Ground state of 5 logarithmic charges on the interval (−1, 2) beside 3 fixed charges

5 classical unit charges move on the interval (−1, 2), with the pair energy −ln|x − x′|. Each also has the energy U(x) = −(3/2) ln|x + 1| − 5 ln|x| − ln|x − 2|, from a charge 3/2 fixed at −1, a charge 5 fixed at 0 and a charge 1 fixed at 2. Find the lowest energy E₀, and how many charges lie on each side of 0.

Bounds, including the cost of any other n, are rounded outwards (lower ones down, upper ones up). Gaps come from the printed bounds.

With the order fixed, and the number n of charges left of 0, every term is convex, so the energy lies above its tangent plane and a stationary point is that sector's minimum. Following Stieltjes, let y = Π(x − x_i). The force on x_i from the other mobile charges is y″/(2y′), and must equal U′ = −(3/2)/(x + 1) − 5/x − 1/(x − 2). So (x³ − x² − 2x)y″ + (15x² − 14x − 20)y′ vanishes at all 5 zeros of y, and is a multiple of y. The leading power fixes the factor as 95x + λ, with λ still free.

Moving 95xy to the left leaves a tridiagonal eigenvalue problem for λ:
1 ↦ −95x
x ↦ −80x² − 14x − 20
x² ↦ −63x³ − 30x² − 44x
x³ ↦ −44x⁴ − 48x³ − 72x²
x⁴ ↦ −23x⁵ − 68x⁴ − 104x³
x⁵ ↦ −90x⁵ − 140x⁴
The leading minors of λ minus this matrix, by the three-term recursion, are
λ
λ² + 14λ − 1900
λ³ + 44λ² − 5000λ − 57000
λ⁴ + 92λ³ − 7424λ² − 360504λ + 5882400
λ⁵ + 160λ⁴ − 5744λ³ − 1066680λ² + 4248128λ + 660835200
λ⁶ + 250λ⁵ + 5436λ⁴ − 1879880λ³ − 67847792λ² + 2203989600λ + 40533840000

The last has 6 real roots. Each gives a y with a different n, as isolating its zeros in interval arithmetic shows, so every sector is covered. Σx and E use the unrounded zeros.
λ | Σx | zeros | n | E, at least
−167.414 | −3.366 | −0.937, −0.836, −0.7, −0.537, −0.355 | 5 | 30.5744
−112.973 | −0.999 | −0.924, −0.802, −0.636, −0.434, 1.797 | 4 | 14.5673
−62.244 | 1.207 | −0.905, −0.751, −0.537, 1.535, 1.865 | 3 | 3.5534
−14.544 | 3.281 | −0.875, −0.665, 1.271, 1.654, 1.896 | 2 | −2.8752
31.131 | 5.267 | −0.818, 1.028, 1.422, 1.719, 1.915 | 1 | −4.897268
76.044 | 7.219 | 0.82, 1.196, 1.513, 1.762, 1.928 | 0 | −2.4474
Each sector attains its E, so −4.897268 ≤ E₀ ≤ −4.897267, with n = 1. Any other n costs at least 2.0 more. For n = 1, y ≈ x⁵ − 5.267x⁴ + 8.684x³ − 2.213x² − 6.124x + 3.934.

Cluster bounds, for comparison. Averaging over all subsets of m charges, E is 20/(m(m − 1)) times the mean energy of a subset in the weaker field tU, with t = (m − 1)/4. The same equation gives a subset's minimum. The last column is the gap per pair, relative to the unit coupling.
m | t | best positions | minimum | factor | lower bound | gap
2 | 1/4 | −0.813, 1.794 | −1.05013 | 10 | −10.502 | 56%
3 | 1/2 | −0.816, 1.341, 1.87 | −2.35813 | 10/3 | −7.861 | 30%
4 | 3/4 | −0.817, 1.139, 1.607, 1.899 | −3.66955 | 5/3 | −6.116 | 12%